O(6) quantum rotors on the cross-linked ladder

Each site of the infinite cross-linked ladder (two legs, with both diagonals in every square) has a unit vector n with 6 components, whose squared angular momentum L² has levels l(l + 4). A site has 2 leg bonds, 1 rung bond and 2 diagonal bonds.
H = ½ Σ L_i² − 3 Σ_leg n_i·n_j − 9 Σ_rung n_i·n_j − (3/2) Σ_diagonal n_i·n_j.
Bound the ground-state energy per site, e.

Bounds are rounded outwards (lower ones down, upper ones up). Gaps come from the printed bounds.

Write the coupling as −9n·γn, where the matrix γ has 1/6 on leg bonds, 1/2 on rung bonds and 1/12 on diagonal bonds. Then −1 ≤ γ ≤ 1, and dropping L² gives e ≥ −9. Next give each bond the share |γ_ij| of its ends' kinetic energy. Its ground state is rotation invariant, and there it is |γ_ij| times the pendulum L² − 18 cos θ, with cos θ = n_i·n_j, which is tridiagonal on the zonal harmonics C_l, since cos θ C_l = ((l + 4)C_(l+1) + l C_(l−1))/(2l + 4). Its off-diagonal entries are negative, so putting any positive numbers in place of the C_l bounds it by the least ratio of a row's value to its C_l. Successive ratios C_l/C_(l−1) = 0.386, 0.279, 0.209, 0.162, 0.16, 1, 1, … give at least −6.96. The shares add up to ½ per site, so e ≥ −3.480.

Completing a square gives L_i² ≥ div F_i − F_i² for any tangent field F_i. For a matrix B = b(γ), let F_i be the part of (Bn)_i tangent to the sphere, and s = n_i·(Bn)_i. Then L_i² ≥ 5(B_ii − s) + s² − (Bn)_i², and s² − 5s ≥ −25/4. What is left of H is a quadratic form in unit vectors, which its extreme eigenvalue bounds, so
e ≥ (5/2) tr b − 25/8 − ½ max(b² + 18γ),
with the trace taken per site and the maximum over −1 ≤ γ ≤ 1. Closed walks, with steps u = 1/6, v = 1/2 and w = 1/12, give tr γ² = 2u² + v² + 2w² = 23/72, tr γ³ = 12uvw = 1/12, tr γ⁴ = 6u⁴ + 12u²v² + 36u²w² + v⁴ + 12v²w² + 6w⁴ = 617/3456 and tr γ⁵ = 120u³vw + 40uv³w + 120uvw³ = 85/864, while tr γ = 0.
b = 3.88 − 2.32γ has tr b = 3.88 and b² + 18γ = 15.0544 − 0.0032γ + 5.3824γ² ≤ 20.44, so e ≥ −3.645.
b = 4.29 − 2.41γ − 0.93γ² has tr b ≈ 3.99292 and b² + 18γ = 18.4041 − 2.6778γ − 2.1713γ² + 4.4826γ³ + 0.8649γ⁴ ≤ 18.903, so e ≥ −2.595.
b = 4.33 − 2.15γ − 0.86γ² − 0.44γ³ has tr b ≈ 4.01861 and b² + 18γ = 18.7489 − 0.619γ − 2.8251γ² − 0.1124γ³ + 2.6316γ⁴ + 0.7568γ⁵ + 0.1936γ⁶ ≤ 18.784, so e ≥ −2.471.
The spherical model's b = √(18.0874 − 18γ) has tr b ≥ 3.9656 by Gauss quadrature, so e ≥ −2.255.

From above, independent rotors with |ψ|² = exp(κ cos θ) have ⟨cos θ⟩ = m(κ) = I₃(κ)/I₂(κ) and energy (5/8)κm − 9m². At κ = 5.7, m = 0.6296 and e ≤ −1.324. The bound from a Jastrow state, |ψ|² = exp(−0.28 × potential energy), is only −1.107. Let |ψ|² be the distribution of the directions of Gaussian vectors, each component with covariance R = (18 + 0.28 − 18γ)^(−1/2). Their correlation ρ ≥ 0.32501, 0.46008 and 0.31011 across bonds gives ⟨n_i·n_j⟩ = (75π/256)ρ ₂F₁(½, ½; 4; ρ²) ≥ 0.30115, 0.42934 and 0.28717. The kinetic energy is ⅛ of the Fisher information under rotations, which forgetting the lengths can't raise. So it is at most (15/4)(R_ii (R⁻¹)_ii − 1) ≤ 1.5836, and e ≤ 1.5836 − 3 × 0.30115 − 9/2 × 0.42934 − 3/2 × 0.28717 ≤ −1.682.

The table collects the lower bounds, by the degree of b. Gaps to −1.682 are relative to the best trial state's |e|, 1.682.
method | e ≥ | gap | seconds
single bonds | −3.480 | 107% | –
degree 1 | −3.645 | 117% | 0.004
degree 2 | −2.595 | 54% | 0.01
degree 3 | −2.471 | 47% | 0.01
degree 5 | −2.325 | 38% | 0.02
degree 8 | −2.275 | 35% | 0.07
square root | −2.255 | 34% | 0.3
So −2.255 ≤ e ≤ −1.682. Second-order perturbation theory gives −(9 + 1/2 × 81 + 9/4)/30 ≈ −1.725, which isn't excluded. Spin waves give −9 + 5/2 × 3.947 ≈ 0.87, above a trial state.

With the coupling scaled, and the better lower bound's gap relative to the size of the upper bound:
factor | e ≥ (bonds) | e ≥ (square root) | e ≤ | state | gap
1/8 | −0.0832 | −0.0339 | −0.0265 | Jastrow | 28%
1/4 | −0.320 | −0.141 | −0.101 | Jastrow | 40%
1/2 | −1.131 | −0.588 | −0.411 | Gaussian | 43%
2 | −9.40 | −7.18 | −5.88 | product | 22%
4 | −23.04 | −19.40 | −17.64 | product | 10%
16 | −116.14 | −107.67 | −104.40 | product | 3.1%